What an optimal T2′ certificate looks like

Example 1: disilene with the three bonds at Si2 each 16° out of plane, in 6-31G*

Disilene (H₄Si₂, SMILES [SiH2]=[SiH2], with its heavy atoms numbered from the left), with the three bonds at Si2 each 16° out of plane. Its nuclei are fixed at these points, in Å:
Si1 −1.042 0.346 0
Si2 1.043 −0.352 0
H3 −1.893 0.028 1.154
H4 −1.893 0.028 −1.154
H5 1.883 0.017 −1.147
H6 1.883 0.017 1.147
We keep 12 electrons in 34 localized RHF/6-31G* orbitals, and freeze 20 core electrons. Filled in Hartree–Fock: 1 = σ(Si1–Si2), 2 = π(Si1–Si2), 3 = σ(Si1–H3), 4 = σ(Si1–H4), 5 = σ(Si2–H5), 6 = σ(Si2–H6). Empty: 7 = σ*(Si1–Si2), 8 = π*(Si1–Si2), 9 = σ*(Si1–H3), 10 = σ*(Si1–H4), 11 = σ*(Si2–H5), 12 = σ*(Si2–H6). Outer (empty, and beyond the valence shells): 13–21 = s, px, py, pz, dxy, dyz, dz², dxz, dx²−y² on Si1; 22–30 = s, px, py, pz, dxy, dyz, dz², dxz, dx²−y² on Si2; 31 = s on H3; 32 = s on H4; 33 = s on H5; 34 = s on H6.

H is the Hamiltonian in these orbitals, defined by its integrals rounded to doubles, and E₀ is its lowest singlet energy, in this finite basis and not the continuum. Energies are in millihartree, measured from the Hartree–Fock energy, rounded to −580.06962 hartree. Hartree–Fock means the solution that our iterations reach, which need not be the lowest. Bounds are proved, rounding errors included, and other numbers are only computed. The bounds are rounded outwards, and the windows between them come from the printed numbers. A solve can stop short of its optimum, usually by under 0.1 millihartree, so two solves of the same program can differ slightly.

A lower bound L comes from a semidefinite program that writes H − L as a sum of squares, plus terms that vanish at this electron number and spin. The P, Q and G conditions supply the squares O†O in which O is a sum of terms a_p a_q (P), of terms a†_p a†_q (Q), or of terms a†_p a_q and a constant (G). The T2′ condition supplies (C + u)†(C + u) + (C + v)(C + v)†, whose three-body parts cancel. Here C is a sum of cubic terms a†_p a_q a_r, and u and v are sums of single annihilators. We use the doublet part of T2′, in which C has spin ½ and is a sum of terms E_pq a_r, where E_pq = a†_p↑ a_q↑ + a†_p↓ a_q↓. The dual program minimizes the energy over one- and two-electron density matrices that give the vanishing terms a zero mean and no allowed square a negative one. No real state need have these relaxed density matrices. A square's mean is a quadratic form in its coefficients, so each condition says that this form's matrix has no negative eigenvalue. To write it, we normal-order the terms with respect to Hartree–Fock, and count distinct products of spin-orbital operators as orthonormal.

An upper bound comes from a trial state, for which we try two or more choices of orbitals and starting point, suggested by a rough solve with T2′, and keep the most promising. Apart from the bound, we compute the state's second-order perturbation correction, from a random sample of its terms if there are too many to sum. After the rough solve, each solve starts near the trial state's density matrices or from an earlier solution, so a relaxed value that hardly affects the lower bound can stay too close to the trial state's.

A selected-CI trial state of about 1 million determinants in natural orbitals gives E₀ ≤ −208.1, and second-order perturbation theory would lower its energy by 5.4. P, Q and G give E₀ ≥ −274.4, so the window between the bounds is 66.3 wide. Adding T2′ gives E₀ ≥ −216.0, a window of 7.9.

Where the energy is. The pair energy of two occupied orbitals is the mean of the terms of H that move an electron from each into the empty orbitals.
pair (a selection) | in the trial state | relaxed, with P, Q and G | relaxed, with T2′ too
1,1: σ(Si1–Si2), σ(Si1–Si2) | −15.0 | −23.4 | −15.7
1,2: σ(Si1–Si2), π(Si1–Si2) | −17.7 | −23.2 | −18.5
1,3: σ(Si1–Si2), σ(Si1–H3) | −4.4 | −6.5 | −4.7
1,5: σ(Si1–Si2), σ(Si2–H5) | −4.4 | −6.5 | −4.7
2,2: π(Si1–Si2), π(Si1–Si2) | −28.7 | −32.6 | −29.3
2,4: π(Si1–Si2), σ(Si1–H4) | −5.9 | −8.2 | −6.4
2,6: π(Si1–Si2), σ(Si2–H6) | −6.1 | −8.4 | −6.5
3,3: σ(Si1–H3), σ(Si1–H3) | −18.9 | −24.7 | −20.0
5,6: σ(Si2–H5), σ(Si2–H6) | −4.7 | −7.0 | −5.1

Where the slack is. The certificate isn't unique, since a conserved quantity such as N̂ times an annihilator can be moved between C and u and v. We move all of those out of C, which makes its coefficients traceless. A block's weight is the sum of its squared coefficients, its rank counts its orthogonal squares that weigh over 1 millihartree, and its slack is the mean of its squares in the trial state. The slacks add up to the window, apart from rounding. A spin multiplet of squares counts once in the rank, and in full in the weight. With T2′, the ranks can depend on how many squares our solver starts with, and need not be what the optimum requires. With P, Q and G alone:
block | rank | weight | slack
singlet P | 409 | 29000 | 11.84
triplet P | 336 | 50000 | 8.77
singlet Q | 9 | 980 | 3.74
triplet Q | 0 | under 1 | 0.00
singlet G | 160 | 26000 | 30.68
triplet G | 97 | 15000 | 11.21
With T2′:
block | rank | weight | slack
singlet P | 148 | 11000 | 0.43
triplet P | 104 | 6400 | 0.03
singlet Q | 2 | 32 | 0.02
triplet Q | 0 | under 1 | 0.00
singlet G | 16 | 1500 | 0.55
triplet G | 3 | 9.3 | 0.00
T2′ | 36 | 41000 | 6.86

Dressed annihilators. The Hartree–Fock state is annihilated by a_s if s is empty and by a†_s if s is filled. So call a_s the leading term of s, in u if s is empty and in v if it is filled. Let Z be the Gram matrix of the T2′ squares' coefficients, shared equally between the two spins, and let W be its block on the leading terms. Column s of Z W⁻¹ defines a square τ_s with the coefficient 1 on the leading term of s and 0 on the other leading terms. With no repulsion, W could be f − μ on the empty orbitals and μ − f on the filled ones, for the Fock matrix f and a Fermi level μ. The table compares them, for the valence orbitals and one outer orbital of each type. It then gives, in thousandths, the trial state's mean of the leading term's square alone (n_s or 1 − n_s, for one spin), its mean of τ_s, and the mean of τ_s at the relaxed density matrices of P, Q and G, where a negative value is a violation. We start the solver with each W_ss near |f_ss − μ|. We stop it once the bound has settled, so a W_ss that hardly affects the bound can still be well off its optimal value.
orbital (a selection) | f_ss | W_ss | leading term alone | τ_s | τ_s, relaxed
1 σ(Si1–Si2) | −608 | 297 | 25.0 | 1.06 | −20.1
2 π(Si1–Si2) | −307 | 82 | 93.1 | 2.24 | −3.4
3 σ(Si1–H3) | −553 | 266 | 18.9 | 0.86 | −9.7
4 σ(Si1–H4) | −553 | 266 | 18.9 | 0.86 | −9.7
5 σ(Si2–H5) | −550 | 264 | 19.0 | 0.87 | −9.7
6 σ(Si2–H6) | −550 | 264 | 19.0 | 0.87 | −9.7
7 σ*(Si1–Si2) | 299 | 227 | 13.3 | 0.55 | −6.5
8 π*(Si1–Si2) | 47 | 31 | 80.5 | 2.40 | −15.5
9 σ*(Si1–H3) | 433 | 354 | 13.1 | 0.43 | −5.6
10 σ*(Si1–H4) | 433 | 354 | 13.1 | 0.43 | −5.6
11 σ*(Si2–H5) | 435 | 355 | 13.1 | 0.43 | −5.6
12 σ*(Si2–H6) | 435 | 355 | 13.1 | 0.43 | −5.6
13 outer s(Si1) | 400 | 374 | 1.9 | 0.14 | −0.7
14 outer px(Si1) | 359 | 340 | 2.1 | 0.13 | −0.2
17 outer dxy(Si1) | 903 | 776 | 2.7 | 0.15 | −1.5
31 outer s(H3) | 1051 | 932 | 1.3 | 0.09 | 0.1

Off the diagonal:
orbitals (a selection) | f_st | W_st
1,5 (occupied) | −75 | 65
1,3 (occupied) | −75 | 65
5,6 (occupied) | −64 | 56
3,4 (occupied) | −63 | 56
11,33 (empty) | 337 | 276
20,31 (empty) | −172 | −143
17,30 (empty) | 170 | 156
29,34 (empty) | 169 | 140

Double excitations. If the state has the amplitude t on the excitation i↑ j↓ → a↑ b↓, then to first order τ_a needs the term −t E_bj a_i and τ_i the term t E_jb a_a, in order to vanish on it. First-order perturbation theory with the diagonal of f gives t = −(ai|bj)/Δ, where Δ = f_aa + f_bb − f_ii − f_jj. The trial state's counterpart is ⟨a†_a↑ a†_b↓ a_j↓ a_i↑⟩.
i,j → a,b (a selection) | (ai|bj) | Δ | first-order t | trial state | coefficient in τ_a | in τ_i
1,1 → 7,7: σ(Si1–Si2), σ(Si1–Si2) → σ*(Si1–Si2), σ*(Si1–Si2) | 64 | 1814 | −0.035 | −0.043 | 0.045 | −0.042
1,1 → 17,17: σ(Si1–Si2), σ(Si1–Si2) → outer dxy(Si1), outer dxy(Si1) | 34 | 3022 | −0.011 | −0.013 | 0.014 | −0.013
1,1 → 21,21: σ(Si1–Si2), σ(Si1–Si2) → outer dx²−y²(Si1), outer dx²−y²(Si1) | 33 | 3086 | −0.011 | −0.013 | 0.014 | −0.014
1,1 → 30,30: σ(Si1–Si2), σ(Si1–Si2) → outer dx²−y²(Si2), outer dx²−y²(Si2) | 33 | 3084 | −0.011 | −0.013 | 0.014 | −0.014
2,1 → 7,8: π(Si1–Si2), σ(Si1–Si2) → σ*(Si1–Si2), π*(Si1–Si2) | 6 | 1261 | −0.005 | −0.015 | 0.014 | −0.009
2,1 → 8,7: π(Si1–Si2), σ(Si1–Si2) → π*(Si1–Si2), σ*(Si1–Si2) | 44 | 1261 | −0.035 | −0.041 | 0.054 | −0.041
2,2 → 7,7: π(Si1–Si2), π(Si1–Si2) → σ*(Si1–Si2), σ*(Si1–Si2) | 20 | 1212 | −0.017 | −0.016 | 0.027 | −0.010
2,2 → 8,8: π(Si1–Si2), π(Si1–Si2) → π*(Si1–Si2), π*(Si1–Si2) | 90 | 708 | −0.127 | −0.235 | 0.313 | −0.230
2,2 → 8,30: π(Si1–Si2), π(Si1–Si2) → π*(Si1–Si2), outer dx²−y²(Si2) | −16 | 1595 | 0.010 | 0.020 | −0.039 | 0.018
2,2 → 21,8: π(Si1–Si2), π(Si1–Si2) → outer dx²−y²(Si1), π*(Si1–Si2) | −15 | 1596 | 0.009 | 0.019 | −0.021 | 0.016
3,3 → 9,9: σ(Si1–H3), σ(Si1–H3) → σ*(Si1–H3), σ*(Si1–H3) | 119 | 1972 | −0.060 | −0.083 | 0.077 | −0.072
4,2 → 8,10: σ(Si1–H4), π(Si1–Si2) → π*(Si1–Si2), σ*(Si1–H4) | 6 | 1340 | −0.004 | −0.011 | 0.014 | −0.008
4,4 → 32,32: σ(Si1–H4), σ(Si1–H4) → outer s(H4), outer s(H4) | 73 | 3208 | −0.023 | −0.023 | 0.026 | −0.013
5,5 → 33,33: σ(Si2–H5), σ(Si2–H5) → outer s(H5), outer s(H5) | 73 | 3208 | −0.023 | −0.023 | 0.026 | −0.013
6,6 → 28,28: σ(Si2–H6), σ(Si2–H6) → outer dz²(Si2), outer dz²(Si2) | 34 | 2974 | −0.011 | −0.012 | 0.013 | −0.013

Other terms. These are the largest coefficients of E_pq a_r in some of the τ_s. Before each we give the integral (sr|pq), to which its product with a†_s contributes.

τ_1, led by σ(Si1–Si2):
p,q,r | (sr|pq) | coefficient
18,18,7: outer dyz(Si1), outer dyz(Si1), σ*(Si1–Si2) | 72 | −0.09
27,27,7: outer dyz(Si2), outer dyz(Si2), σ*(Si1–Si2) | −72 | 0.09
28,28,7: outer dz²(Si2), outer dz²(Si2), σ*(Si1–Si2) | −70 | 0.09
19,19,7: outer dz²(Si1), outer dz²(Si1), σ*(Si1–Si2) | 70 | −0.09
29,29,7: outer dxz(Si2), outer dxz(Si2), σ*(Si1–Si2) | −67 | 0.08
20,20,7: outer dxz(Si1), outer dxz(Si1), σ*(Si1–Si2) | 67 | −0.08
30,30,7: outer dx²−y²(Si2), outer dx²−y²(Si2), σ*(Si1–Si2) | −66 | 0.08
21,21,7: outer dx²−y²(Si1), outer dx²−y²(Si1), σ*(Si1–Si2) | 66 | −0.08

τ_6, led by σ(Si2–H6):
p,q,r | (sr|pq) | coefficient
34,34,6: outer s(H6), outer s(H6), σ(Si2–H6) | 483 | −0.32
34,34,12: outer s(H6), outer s(H6), σ*(Si2–H6) | −140 | 0.21
12,12,6: σ*(Si2–H6), σ*(Si2–H6), σ(Si2–H6) | 499 | −0.19
6,6,6: σ(Si2–H6), σ(Si2–H6), σ(Si2–H6) | 575 | −0.17
34,12,34: outer s(H6), σ*(Si2–H6), outer s(H6) | −73 | 0.16
34,12,12: outer s(H6), σ*(Si2–H6), σ*(Si2–H6) | −69 | 0.15
12,29,6: σ*(Si2–H6), outer dxz(Si2), σ(Si2–H6) | 68 | −0.14
12,34,6: σ*(Si2–H6), outer s(H6), σ(Si2–H6) | 120 | −0.13

τ_7, led by σ*(Si1–Si2):
p,q,r | (sr|pq) | coefficient
33,33,5: outer s(H5), outer s(H5), σ(Si2–H5) | 15 | 0.06
34,34,6: outer s(H6), outer s(H6), σ(Si2–H6) | 15 | 0.06
32,32,4: outer s(H4), outer s(H4), σ(Si1–H4) | −15 | −0.06
31,31,3: outer s(H3), outer s(H3), σ(Si1–H3) | −15 | −0.06
8,2,1: π*(Si1–Si2), π(Si1–Si2), σ(Si1–Si2) | 44 | 0.05
18,18,1: outer dyz(Si1), outer dyz(Si1), σ(Si1–Si2) | 72 | 0.05
27,27,1: outer dyz(Si2), outer dyz(Si2), σ(Si1–Si2) | −72 | −0.05
34,6,34: outer s(H6), σ(Si2–H6), outer s(H6) | 3 | 0.05

How the squares rebuild H. The term a†_s↑ a†_p↓ a_q↓ a_r↑ has the coefficient (sr|pq) in H. The T2′ squares supply it through products of a cubic term with a single operator from u or v, which can carry any of the four indices, and through products of two cubic terms. Up to rounding, the parts in each row add up to the integral.
integral (a selection) | value | single s | single r | single p | single q | two cubic terms | P | Q and G
(1,2|1,2) | 54 | 18 | 2 | 18 | 2 | 8 | 1 | 3
(1,2|8,2) | 43 | 9 | 5 | 4 | 8 | 15 | 0 | 2
(1,2|13,15) | 28 | 13 | 4 | 1 | 1 | 7 | 1 | 1
(1,2|17,2) | 18 | 1 | 1 | 10 | 2 | 1 | 0 | 1
(1,2|22,24) | 29 | 13 | 4 | 1 | 1 | 7 | 1 | 1
(2,8|2,8) | 90 | 19 | 8 | 19 | 8 | 28 | 4 | 4
(3,9|3,9) | 119 | 19 | 31 | 19 | 31 | −2 | 17 | 4
(4,10|20,10) | −41 | −7 | −8 | −4 | −13 | −7 | 2 | −3
(4,10|32,10) | −69 | −28 | −8 | −11 | −18 | 6 | −12 | 2
(10,32|10,32) | 88 | 1 | 8 | 1 | 8 | 2 | 68 | 0
(13,15|13,15) | 57 | 1 | 0 | 1 | 0 | 10 | 44 | 1

Example 2: disilane with its Si2–H6, Si2–H7 and Si2–H8 bonds stretched to 2.55 Å, in 6-31G

The definitions and methods carry over from above, with every symbol now referring to this example.

Disilane (H₆Si₂, SMILES [SiH3][SiH3], with its heavy atoms numbered from the left), with its Si2–H6, Si2–H7 and Si2–H8 bonds stretched from 1.47 to 2.55 Å. Its nuclei are fixed at these points, in Å:
Si1 0 1.189 0
Si2 0 −1.116 0
H3 0.677 1.751 −1.173
H4 −1.354 1.751 0
H5 0.677 1.751 1.173
H6 −1.178 −2.092 −2.04
H7 −1.178 −2.092 2.04
H8 2.356 −2.092 0
We keep 14 electrons in 28 localized RHF/6-31G orbitals, and freeze 20 core electrons. Filled in Hartree–Fock: 1 = σ(Si1–Si2), 2 = σ(Si1–H3), 3 = σ(Si1–H4), 4 = σ(Si1–H5), 5 = σ(Si2–H6), 6 = σ(Si2–H7), 7 = σ(Si2–H8). Empty: 8 = σ*(Si1–Si2), 9 = σ*(Si1–H3), 10 = σ*(Si1–H4), 11 = σ*(Si1–H5), 12 = σ*(Si2–H6), 13 = σ*(Si2–H7), 14 = σ*(Si2–H8). Outer (empty, and beyond the valence shells): 15–18 = s, px, py, pz on Si1; 19–22 = s, px, py, pz on Si2; 23 = s on H3; 24 = s on H4; 25 = s on H5; 26 = s on H6; 27 = s on H7; 28 = s on H8.

Energies are in millihartree, measured from the Hartree–Fock energy, rounded to −580.86595 hartree.

A selected-CI trial state of about 1 million determinants in localized orbitals gives E₀ ≤ −255.3, and second-order perturbation theory would lower its energy by 2.6. P, Q and G give E₀ ≥ −324.3, so the window between the bounds is 69.0 wide. Adding T2′ gives E₀ ≥ −262.6, a window of 7.3.

Where the energy is.
pair (a selection) | in the trial state | relaxed, with P, Q and G | relaxed, with T2′ too
1,1: σ(Si1–Si2), σ(Si1–Si2) | −8.0 | −14.9 | −8.6
1,2: σ(Si1–Si2), σ(Si1–H3) | −0.9 | −1.8 | −1.1
1,7: σ(Si1–Si2), σ(Si2–H8) | −6.8 | −10.7 | −7.1
2,2: σ(Si1–H3), σ(Si1–H3) | −16.5 | −21.0 | −16.9
2,6: σ(Si1–H3), σ(Si2–H7) | −1.2 | −2.4 | −1.4
3,4: σ(Si1–H4), σ(Si1–H5) | −2.5 | −4.8 | −2.9
5,6: σ(Si2–H6), σ(Si2–H7) | −4.4 | −6.6 | −4.8
7,7: σ(Si2–H8), σ(Si2–H8) | −36.0 | −38.4 | −35.8

Where the slack is. With P, Q and G alone:
block | rank | weight | slack
singlet P | 230 | 16000 | 8.54
triplet P | 164 | 20000 | 4.86
singlet Q | 19 | 1200 | 6.68
triplet Q | 1 | 14 | 0.08
singlet G | 151 | 16000 | 35.65
triplet G | 87 | 12000 | 13.16
With T2′:
block | rank | weight | slack
singlet P | 100 | 6900 | 0.24
triplet P | 73 | 3600 | 0.02
singlet Q | 7 | 540 | 0.34
triplet Q | 0 | under 1 | 0.00
singlet G | 14 | 1100 | 0.47
triplet G | 12 | 330 | 0.01
T2′ | 31 | 28000 | 6.10

Dressed annihilators.
orbital (a selection) | f_ss | W_ss | leading term alone | τ_s | τ_s, relaxed
1 σ(Si1–Si2) | −666 | 254 | 24.0 | 1.30 | −24.5
2 σ(Si1–H3) | −584 | 239 | 15.9 | 0.78 | −10.7
3 σ(Si1–H4) | −584 | 239 | 15.9 | 0.78 | −10.7
4 σ(Si1–H5) | −584 | 239 | 15.9 | 0.78 | −10.7
5 σ(Si2–H6) | −370 | 52 | 120.5 | 5.13 | −30.5
6 σ(Si2–H7) | −370 | 52 | 120.5 | 5.13 | −30.5
7 σ(Si2–H8) | −370 | 52 | 120.5 | 5.14 | −30.5
8 σ*(Si1–Si2) | 181 | 214 | 26.9 | 1.49 | −20.9
9 σ*(Si1–H3) | 387 | 399 | 14.2 | 0.50 | −7.3
10 σ*(Si1–H4) | 387 | 399 | 14.2 | 0.50 | −7.3
11 σ*(Si1–H5) | 387 | 399 | 14.2 | 0.50 | −7.3
12 σ*(Si2–H6) | 59 | 94 | 114.1 | 3.59 | −33.2
13 σ*(Si2–H7) | 59 | 94 | 114.1 | 3.58 | −33.2
14 σ*(Si2–H8) | 58 | 94 | 114.1 | 3.58 | −33.2
15 outer s(Si1) | 419 | 455 | 0.9 | 0.14 | −0.3
16 outer px(Si1) | 332 | 388 | 1.8 | 0.19 | −0.5
23 outer s(H3) | 1038 | 945 | 1.2 | 0.08 | 0.0

Off the diagonal:
orbitals (a selection) | f_st | W_st
2,3 (occupied) | −73 | 63
1,2 (occupied) | −40 | 33
2,6 (occupied) | 38 | −32
5,6 (occupied) | −22 | 13
10,24 (empty) | 341 | 266
12,26 (empty) | 175 | 101
10,16 (empty) | 120 | 96
8,17 (empty) | 109 | 82

Double excitations.
i,j → a,b (a selection) | (ai|bj) | Δ | first-order t | trial state | coefficient in τ_a | in τ_i
1,1 → 8,8: σ(Si1–Si2), σ(Si1–Si2) → σ*(Si1–Si2), σ*(Si1–Si2) | 47 | 1694 | −0.028 | −0.034 | 0.025 | −0.031
1,1 → 14,14: σ(Si1–Si2), σ(Si1–Si2) → σ*(Si2–H8), σ*(Si2–H8) | 38 | 1448 | −0.026 | −0.029 | 0.020 | −0.033
1,6 → 8,8: σ(Si1–Si2), σ(Si2–H7) → σ*(Si1–Si2), σ*(Si1–Si2) | −16 | 1398 | 0.011 | 0.014 | −0.018 | 0.015
1,6 → 13,13: σ(Si1–Si2), σ(Si2–H7) → σ*(Si2–H7), σ*(Si2–H7) | 21 | 1154 | −0.018 | −0.043 | 0.014 | −0.028
1,7 → 8,14: σ(Si1–Si2), σ(Si2–H8) → σ*(Si1–Si2), σ*(Si2–H8) | −20 | 1275 | 0.016 | 0.020 | −0.012 | 0.020
2,2 → 9,9: σ(Si1–H3), σ(Si1–H3) → σ*(Si1–H3), σ*(Si1–H3) | 125 | 1942 | −0.064 | −0.094 | 0.082 | −0.071
3,3 → 24,24: σ(Si1–H4), σ(Si1–H4) → outer s(H4), outer s(H4) | 72 | 3244 | −0.022 | −0.024 | 0.020 | −0.006
3,7 → 14,14: σ(Si1–H4), σ(Si2–H8) → σ*(Si2–H8), σ*(Si2–H8) | 4 | 1070 | −0.004 | −0.014 | 0.015 | −0.014
5,6 → 12,13: σ(Si2–H6), σ(Si2–H7) → σ*(Si2–H6), σ*(Si2–H7) | 15 | 858 | −0.017 | −0.013 | 0.008 | −0.002
6,5 → 12,13: σ(Si2–H7), σ(Si2–H6) → σ*(Si2–H6), σ*(Si2–H7) | 2 | 858 | −0.002 | −0.014 | −0.005 | 0.008
6,6 → 8,8: σ(Si2–H7), σ(Si2–H7) → σ*(Si1–Si2), σ*(Si1–Si2) | 22 | 1102 | −0.020 | −0.027 | 0.023 | −0.021
6,6 → 9,13: σ(Si2–H7), σ(Si2–H7) → σ*(Si1–H3), σ*(Si2–H7) | −7 | 1186 | 0.006 | 0.027 | −0.029 | 0.029
6,6 → 13,14: σ(Si2–H7), σ(Si2–H7) → σ*(Si2–H7), σ*(Si2–H8) | 9 | 857 | −0.011 | −0.024 | 0.038 | −0.060
6,7 → 14,14: σ(Si2–H7), σ(Si2–H8) → σ*(Si2–H8), σ*(Si2–H8) | −13 | 856 | 0.015 | 0.030 | −0.052 | 0.031
7,7 → 8,14: σ(Si2–H8), σ(Si2–H8) → σ*(Si1–Si2), σ*(Si2–H8) | −11 | 979 | 0.011 | 0.046 | −0.052 | 0.058
7,7 → 14,14: σ(Si2–H8), σ(Si2–H8) → σ*(Si2–H8), σ*(Si2–H8) | 122 | 856 | −0.143 | −0.263 | 0.248 | −0.221

Other terms.

τ_1, led by σ(Si1–Si2):
p,q,r | (sr|pq) | coefficient
19,14,20: outer s(Si2), σ*(Si2–H8), outer px(Si2) | 6 | −0.07
19,20,14: outer s(Si2), outer px(Si2), σ*(Si2–H8) | 24 | −0.07
1,1,8: σ(Si1–Si2), σ(Si1–Si2), σ*(Si1–Si2) | −59 | 0.07
19,20,7: outer s(Si2), outer px(Si2), σ(Si2–H8) | 25 | −0.06
1,7,14: σ(Si1–Si2), σ(Si2–H8), σ*(Si2–H8) | 26 | −0.06
1,6,13: σ(Si1–Si2), σ(Si2–H7), σ*(Si2–H7) | 26 | −0.06
1,5,12: σ(Si1–Si2), σ(Si2–H6), σ*(Si2–H6) | 26 | −0.06
19,8,8: outer s(Si2), σ*(Si1–Si2), σ*(Si1–Si2) | −14 | 0.06

τ_3, led by σ(Si1–H4):
p,q,r | (sr|pq) | coefficient
24,24,3: outer s(H4), outer s(H4), σ(Si1–H4) | 480 | −0.40
24,10,10: outer s(H4), σ*(Si1–H4), σ*(Si1–H4) | −72 | 0.26
24,24,10: outer s(H4), outer s(H4), σ*(Si1–H4) | −147 | 0.25
10,10,3: σ*(Si1–H4), σ*(Si1–H4), σ(Si1–H4) | 497 | −0.22
24,10,24: outer s(H4), σ*(Si1–H4), outer s(H4) | −75 | 0.20
10,24,3: σ*(Si1–H4), outer s(H4), σ(Si1–H4) | 121 | −0.17
3,3,3: σ(Si1–H4), σ(Si1–H4), σ(Si1–H4) | 560 | −0.16
24,3,24: outer s(H4), σ(Si1–H4), outer s(H4) | 72 | −0.15

How the squares rebuild H.
integral (a selection) | value | single s | single r | single p | single q | two cubic terms | P | Q and G
(1,5|1,12) | 26 | 11 | −1 | 16 | 4 | 1 | 1 | −4
(1,6|1,6) | 46 | 3 | 0 | 3 | 0 | 3 | 1 | 36
(2,9|2,9) | 125 | 17 | 36 | 17 | 36 | −5 | 11 | 14
(2,23|9,23) | −75 | −10 | −28 | −1 | −25 | 0 | −11 | −1
(5,12|26,12) | −81 | −25 | −8 | −12 | −3 | −17 | −14 | −1
(7,14|7,14) | 122 | 11 | 23 | 11 | 23 | 23 | 8 | 23
(9,23|9,23) | 93 | −1 | 2 | −1 | 2 | 9 | 81 | 0
(12,26|12,26) | 102 | 1 | 29 | 1 | 29 | 9 | 34 | −1